Exactly solvable pieces for the spin-1/2 Heisenberg model on a 1/6-depleted kagome lattice, J = (1, 1/4, 1/3, 1/2)

Spins 1/2 sit on an infinite kagome lattice with 1/6 of its sites removed. Its 2D cell has five sites (A, B, C1, C2, D), and B(1,0) is B shifted by (1,0) cells. Each cell's eight bonds form four symmetry classes:
class 1, J₁ = 1: A–C1, A–C2 (making three-site paths)
class 2, J₂ = 1/4: A–B, A–B(1,0) (making chains)
class 3, J₃ = 1/3: B–C1, B–C2(−1,0) (making three-site paths)
class 4, J₄ = 1/2: C1–D(0,−1), C2–D (making three-site paths)
H = Σ J Sᵢ·Sⱼ counts each bond once, with ħ = 1. Bound the ground-state energy per site, e.

Decimal bounds are rounded outwards (lower ones down, upper ones up). Gaps and percentages come from the printed numbers.

Let cₖ be the mean of ⟨S·S⟩ over class k. The classes have 2/5, 2/5, 2/5 and 2/5 bonds per site, so e = (2/5)c₁ + (1/10)c₂ + (2/15)c₃ + (1/5)c₄. An operator inequality on a small piece, averaged over its symmetry copies, constrains c₁, c₂, c₃ and c₄ in any state. Minimizing e under such constraints gives a lower bound. A piece's sites are numbered as listed, and a sum of spins shares its letter with its quantum number.

Single bonds allow −3/4 ≤ c₁, c₂, c₃, c₄ ≤ 1/4, so e ≥ −5/8, with the optimum c = (−3/4, −3/4, −3/4, −3/4).

Stars.
(a) On the two-arm star {C1, A, D(0,−1)}, K = S₂+S₃ and T = S₁+K give S₁·K = (1/2)T(T+1) − (1/2)K(K+1) − 3/8, with minimum −1 at (K, T) = (1, 1/2) (next 0 at (0, 1/2), then 1/2 at (1, 3/2)). Its bonds 1–2 (class 1) and 1–3 (class 4) give c₁ + c₄ ≥ −1, which the last optimum's −3/2 violates.
(b) On the three-arm star {A, B, C1, C2}, K = S₂+S₃+S₄ and T = S₁+K give S₁·K = (1/2)T(T+1) − (1/2)K(K+1) − 3/8, with minimum −5/4 at (K, T) = (3/2, 1) (next −3/4 at (1/2, 0), then 1/4 at (1/2, 1)). Its bonds 1–3, 1–4 (class 1) and 1–2 (class 2) give 2c₁ + c₂ ≥ −5/4, which the last optimum's −9/4 violates.
(c) The three-arm star {C1, A, B, D(0,−1)} has the levels of (b). Its bonds 1–2 (class 1), 1–3 (class 3) and 1–4 (class 4) give c₁ + c₃ + c₄ ≥ −5/4, which the last optimum's −9/4 violates.
By (a), (b) and (c), e = (1/15)(c₁ + c₄) + (1/10)(2c₁ + c₂) + (2/15)(c₁ + c₃ + c₄) ≥ −1/15 − 1/8 − 1/6 = −43/120, now at c = (−1/2, −1/4, −1/4, −1/2).

Simplices.
(d) On the triangle {A, B, C1}, T = S₁+S₂+S₃ gives S₁·S₂ + S₁·S₃ + S₂·S₃ = (1/2)T(T+1) − 9/8, with minimum −3/4 at T = 1/2 (next 3/4 at 3/2). Its bonds 1–3 (class 1), 1–2 (class 2) and 2–3 (class 3) give c₁ + c₂ + c₃ ≥ −3/4, which the last optimum's −1 violates.
The new optimum also rests on a piece of an earlier kind.
(e) The two-arm star {A, C1, C2} has the levels of (a). Its two bonds of class 1 give 2c₁ ≥ −1, which the last optimum's −1 just meets.
By (e), (a), (c) and (d), e = (1/20)(2c₁) + (1/6)(c₁ + c₄) + (1/30)(c₁ + c₃ + c₄) + (1/10)(c₁ + c₂ + c₃) ≥ −1/20 − 1/6 − 1/24 − 3/40 = −1/3, now at c = (−1/2, 0, −1/4, −1/2).

Pieces with weighted inner bonds.
(f) On the tailed triangle {A, C2, B, C1}, K = S₃+S₄, L = S₂+K and T = S₁+L give 2S₁·L + S₃·S₄ = T(T+1) − L(L+1) + (1/2)K(K+1) − 3/2, with minimum −9/4 at (K, L, T) = (0, 1/2, 0) and (1, 3/2, 1) (next −5/4 at (1, 1/2, 0)). Its bonds 1–2, 1–4 (class 1), 1–3 (class 2) and 3–4 (class 3), counted with their weights, give 4c₁ + 2c₂ + c₃ ≥ −9/4, which the last optimum's −9/4 just meets.
(g) The tailed triangle {C1, D(0,−1), A, B} has the levels of (f). Its bonds 1–3 (class 1), 3–4 (class 2), 1–4 (class 3) and 1–2 (class 4), counted with their weights, give 2c₁ + c₂ + 2c₃ + 2c₄ ≥ −9/4, which the last optimum's −5/2 violates.
By (e), (a), (f) and (g), e = (1/18)(2c₁) + (4/45)(c₁ + c₄) + (1/45)(4c₁ + 2c₂ + c₃) + (1/18)(2c₁ + c₂ + 2c₃ + 2c₄) ≥ −1/18 − 4/45 − 1/20 − 1/8 = −23/72, now at c = (−1/2, −1/12, −1/12, −1/2).

Trial states give upper bounds.
Put C1 and C2 down and A, B and D up in every cell. Then 2 of 2, 0 of 2, 2 of 2 and 2 of 2 bonds are antiparallel, so c = (−1/4, 1/4, −1/4, −1/4) and e ≤ −19/120 < −0.1583.
On each antiparallel bond, with i up and j down, now apply exp(−2iθ SˣᵢSʸⱼ), and write s = sin θ, u = cos θ. These gates commute, and a partner of spin S shortens a site's mean spin by u^(2S). Summing 2S over a site's partners gives m = 2 (A, B, D) and 3 (C1, C2). With g = uᵐ⁻¹, a gated bond's ⟨S·S⟩ is multiplied by gᵢgⱼ + s(gᵢ + gⱼ), and any other's by u^(2S) for each partner that its ends don't share:
  c₁ = −(1/4)u³ − (1/4)su − (1/4)su²
  c₂ = (1/4)u²
  c₃ = −(1/4)u³ − (1/4)su − (1/4)su²
  c₄ = −(1/4)u³ − (1/4)su − (1/4)su²
At s = 0.45, c ≈ (−0.3682, 0.1994, −0.3682, −0.3682) and e ≤ −0.2500.
Or isolate the bond {A, C1} and the bond {C2, D}, repeated in every cell, and leave the other spin unpolarized. Rotation-averaged ground states make all other bonds vanish. So e ≤ (−3/4 − 3/8)/5 = −9/40 = −0.225.

Each row keeps the pieces above it, except in the last column. Gaps run from the exact fractions above to the −0.2500 of the gated state, relative to its magnitude.
pieces added | inequalities kept for these pieces (the strongest for each left side) | e ≥ | gap | e ≥ from these and single bonds
single bonds | 8 | −0.6250 | 150% | −0.6250
stars | 14 | −0.3584 | 43% | −0.3584
simplices | 1 | −0.3334 | 33% | −0.4584
pieces with weighted inner bonds | 16 | −0.3195 | 28% | −0.3517
The last column also rests on:
  c₁ − 2c₂ − 2c₃ ≥ −3/4, from weights 1 (2–3) and −2 (1–2, 1–3) on the triangle {B, A, C1}
  for simplices, e = (4/15)c₁ + (1/30)(−c₂) + (1/5)c₄ + (2/15)(c₁ + c₂ + c₃) ≥ −1/5 − 1/120 − 3/20 − 1/10 = −11/24
  for pieces with weighted inner bonds, e = (8/225)c₄ + (1/25)(c₁ − 2c₂ − 2c₃) + (11/225)(4c₁ + 2c₂ + c₃) + (37/450)(2c₁ + c₂ + 2c₃ + 2c₄) ≥ −2/75 − 3/100 − 11/100 − 37/200 = −211/600
Of the inequalities kept in all rows together, 23 aren't printed above, as no bound in the table needs them.

So −0.3195 ≤ e ≤ −0.2500. The gated state leaves slack 0.2636 in (e), 0.2636 in (a), 0.8078 in (f) and 0.2402 in (g). Multiplied by 1/18, 4/45, 1/45 and 1/18, that is 21%, 34%, 26% and 19% of the gap of 0.0695. With e ≤ −0.2500, single bonds and the lettered inequalities force −0.500 ≤ c₁ ≤ −0.093; c₃ ≥ −0.657; c₄ ≤ −0.041.

Varying J₄ alone also uses:
  2c₄ ≥ −1, from equal weights on the two-arm star {D, C2, C1(0,1)}
The bound is then a broken line:
J₄ | optimal c | e ≥
0 to 1/6 | (−1/2, 1/4, −1/2, −1/4) | −29/120 − (1/10)J₄
1/6 to 5/18 | (−1/2, 0, −1/4, −3/8) | −7/30 − (3/20)J₄
5/18 to 2 | (−1/2, −1/12, −1/12, −1/2) | −79/360 − (1/5)J₄